Positive operators on three qubits: is AB + BA ≥ 0?

X, Y, Z are Pauli matrices, and a string is a product of them. Show that A and B are nonnegative, and decide whether AB + BA ≥ 0, as it would be for numbers.
  (a) A = 8 + 3Z₁Z₂ − 4Z₂Z₃ + 3Y₁Y₃; B = 4 + X₁X₂ − 2X₃ − 2Y₁Y₃
  (b) A = 9 − 4Z₁Z₂ − 3Z₂Z₃ − 4Y₁Y₃; B = 6 − X₁X₂ − 4X₃ + 2Y₁Y₃
  (c) A = 6 + 3Z₁Z₂ + Z₂Z₃ − 3Y₁Y₃; B = 5 + 3X₁X₂ − X₃ + Y₁Y₃
  (d) A = 7 − 2Z₁Z₂ + 4Z₂Z₃ − Y₁Y₃; B = 6 − 3X₁X₂ − X₃ − Y₁Y₃

Bounds are rounded outwards (lower ones down, upper ones up).

(a) A sum Σ aP of mutually anticommuting strings squares to Σ a², so it is at least −√(Σ a²). Splitting the terms into such groups,
  −4Z₂Z₃ + 3Y₁Y₃ ≥ −√(16 + 9) = −5
  3Z₁Z₂ ≥ −3
and A ≥ 0. Likewise
  −2X₃ − 2Y₁Y₃ ≥ −√(4 + 4) = −2√2
  X₁X₂ ≥ −1
and B ≥ 3 − 2√2 ≥ 0.17. If A and B commuted, that would settle it. But AB − BA = 12iX₁Z₂Y₃ − 8iX₁Y₂Z₃ + 16iZ₂Y₃ − 16iY₁Z₂X₃ − 6iZ₁X₂Y₃ + 12iY₁Z₃.

Anticommuting pairs drop out of the symmetric product: AB + BA = 52 − 6Y₁Y₂ − 12Z₁Z₂X₃ + 24Z₁Z₂ − 32Z₂Z₃ − 8Y₁Y₃ + 16X₁X₂ − 32X₃. The question is whether M = AB + BA = 52 + 2H is nonnegative, where H = −3Y₁Y₂ − 6Z₁Z₂X₃ + 12Z₁Z₂ − 16Z₂Z₃ − 4Y₁Y₃ + 8X₁X₂ − 16X₃.

Take the state (unnormalized, with Z = 1 on ↑):
  2|↑↓↑⟩ + 5|↑↓↓⟩ − 5|↓↑↑⟩ − 2|↓↑↓⟩ on sites 1, 2 and 3, with ⟨X₃⟩ = 20/29, ⟨X₁X₂⟩ = ⟨Y₁Y₂⟩ = ⟨Z₁Z₂X₃⟩ = −20/29, ⟨Y₁Y₃⟩ = 0, ⟨Z₁Z₂⟩ = −1, ⟨Z₂Z₃⟩ = 21/29
This gives ⟨H⟩ = −3·(−20/29) − 6·(−20/29) + 12·(−1) − 16·(21/29) + 8·(−20/29) − 16·(20/29) = −984/29 ≤ −33.9310. Then ⟨M⟩ = 52 + 2·(−984/29) = −460/29 ≤ −15.8620, so the inequality is false. M's least eigenvalue (uncertified) is about −16.352.

(b) Grouping the terms,
  −4Z₁Z₂ − 4Y₁Y₃ ≥ −√(16 + 16) = −4√2
  −3Z₂Z₃ ≥ −3
and A ≥ 6 − 4√2 ≥ 0.34. Likewise
  −4X₃ + 2Y₁Y₃ ≥ −√(16 + 4) = −2√5
  −X₁X₂ ≥ −1
and B ≥ 5 − 2√5 ≥ 0.52. But AB − BA = 16iX₁Z₂Y₃ + 6iX₁Y₂Z₃ + 24iZ₂Y₃ + 12iY₁Z₂X₃ − 8iZ₁X₂Y₃ − 32iY₁Z₃.

Now AB + BA = 92 − 8Y₁Y₂ + 32Z₁Z₂X₃ − 48Z₁Z₂ − 36Z₂Z₃ − 12Y₁Y₃ − 18X₁X₂ − 72X₃. The question is whether M = AB + BA = 92 + 2H is nonnegative, where H = −4Y₁Y₂ + 16Z₁Z₂X₃ − 24Z₁Z₂ − 18Z₂Z₃ − 6Y₁Y₃ − 9X₁X₂ − 36X₃.

Take the state:
  2|↑↑↑⟩ + |↑↑↓⟩ + |↓↓↑⟩ + 2|↓↓↓⟩ on sites 1, 2 and 3, with ⟨X₃⟩ = ⟨X₁X₂⟩ = ⟨Z₁Z₂X₃⟩ = 4/5, ⟨Y₁Y₂⟩ = −4/5, ⟨Y₁Y₃⟩ = 0, ⟨Z₁Z₂⟩ = 1, ⟨Z₂Z₃⟩ = 3/5
This gives ⟨H⟩ = −4·(−4/5) + 16·(4/5) − 24 − 18·(3/5) − 9·(4/5) − 36·(4/5) = −274/5 = −54.8. Then ⟨M⟩ = 92 + 2·(−54.8) = −17.6, so the inequality is false. M's least eigenvalue is about −18.287.

(c) Grouping the terms,
  3Z₁Z₂ − 3Y₁Y₃ ≥ −√(9 + 9) = −3√2
  Z₂Z₃ ≥ −1
and A ≥ 5 − 3√2 ≥ 0.75. Likewise
  3X₁X₂ + Y₁Y₃ ≥ −√(9 + 1) = −√10
  −X₃ ≥ −1
and B ≥ 4 − √10 ≥ 0.83. But AB − BA = −6iX₁Z₂Y₃ + 6iX₁Y₂Z₃ − 2iZ₂Y₃ − 2iY₁Z₂X₃ + 18iZ₁X₂Y₃ − 6iY₁Z₃.

Now AB + BA = 54 − 18Y₁Y₂ − 6Z₁Z₂X₃ + 30Z₁Z₂ + 10Z₂Z₃ − 18Y₁Y₃ + 36X₁X₂ − 12X₃. The question is whether M = AB + BA = 54 + 2H is nonnegative, where H = −9Y₁Y₂ − 3Z₁Z₂X₃ + 15Z₁Z₂ + 5Z₂Z₃ − 9Y₁Y₃ + 18X₁X₂ − 6X₃.

Take the state:
  2|↑↑↑⟩ + |↑↑↓⟩ + 7|↑↓↑⟩ + 4|↑↓↓⟩ − 4|↓↑↑⟩ − 7|↓↑↓⟩ − |↓↓↑⟩ − 2|↓↓↓⟩ on sites 1, 2 and 3, with ⟨X₃⟩ = 6/7, ⟨X₁X₂⟩ = ⟨Z₁Z₂⟩ = −6/7, ⟨Y₁Y₂⟩ = ⟨Z₁Z₂X₃⟩ = −26/35, ⟨Y₁Y₃⟩ = 2/7, ⟨Z₂Z₃⟩ = −3/7
This gives ⟨H⟩ = −9·(−26/35) − 3·(−26/35) + 15·(−6/7) + 5·(−3/7) − 9·(2/7) + 18·(−6/7) − 6·(6/7) = −1023/35 ≤ −29.2285. Then ⟨M⟩ = 54 + 2·(−1023/35) = −156/35 ≤ −4.4571, so the inequality is false. M's least eigenvalue is about −4.475.

(d) Grouping the terms,
  4Z₂Z₃ − Y₁Y₃ ≥ −√(16 + 1) = −√17
  −2Z₁Z₂ ≥ −2
and A ≥ 5 − √17 ≥ 0.87. Likewise
  −3X₁X₂ − Y₁Y₃ ≥ −√(9 + 1) = −√10
  −X₃ ≥ −1
and B ≥ 5 − √10 ≥ 1.83. But AB − BA = −4iX₁Z₂Y₃ − 24iX₁Y₂Z₃ − 8iZ₂Y₃ + 8iY₁Z₂X₃ − 6iZ₁X₂Y₃ − 2iY₁Z₃.

Now AB + BA = 86 − 12Y₁Y₂ + 4Z₁Z₂X₃ − 24Z₁Z₂ + 48Z₂Z₃ − 26Y₁Y₃ − 42X₁X₂ − 14X₃. The question is whether M = AB + BA = 86 + 2H is nonnegative, where H = −6Y₁Y₂ + 2Z₁Z₂X₃ − 12Z₁Z₂ + 24Z₂Z₃ − 13Y₁Y₃ − 21X₁X₂ − 7X₃.

Take the state:
  2|↑↑↑⟩ + 5|↑↑↓⟩ + |↑↓↓⟩ + |↓↑↑⟩ + 5|↓↓↑⟩ + 2|↓↓↓⟩ on sites 1, 2 and 3, with ⟨X₃⟩ = ⟨X₁X₂⟩ = ⟨Z₁Z₂X₃⟩ = 2/3, ⟨Y₁Y₂⟩ = ⟨Z₂Z₃⟩ = −2/3, ⟨Y₁Y₃⟩ = 1/3, ⟨Z₁Z₂⟩ = 14/15
This gives ⟨H⟩ = −6·(−2/3) + 2·(2/3) − 12·(14/15) + 24·(−2/3) − 13·(1/3) − 21·(2/3) − 7·(2/3) = −673/15 ≤ −44.8666. Then ⟨M⟩ = 86 + 2·(−673/15) = −56/15 ≤ −3.7333, so the inequality is false. M's least eigenvalue is about −4.362.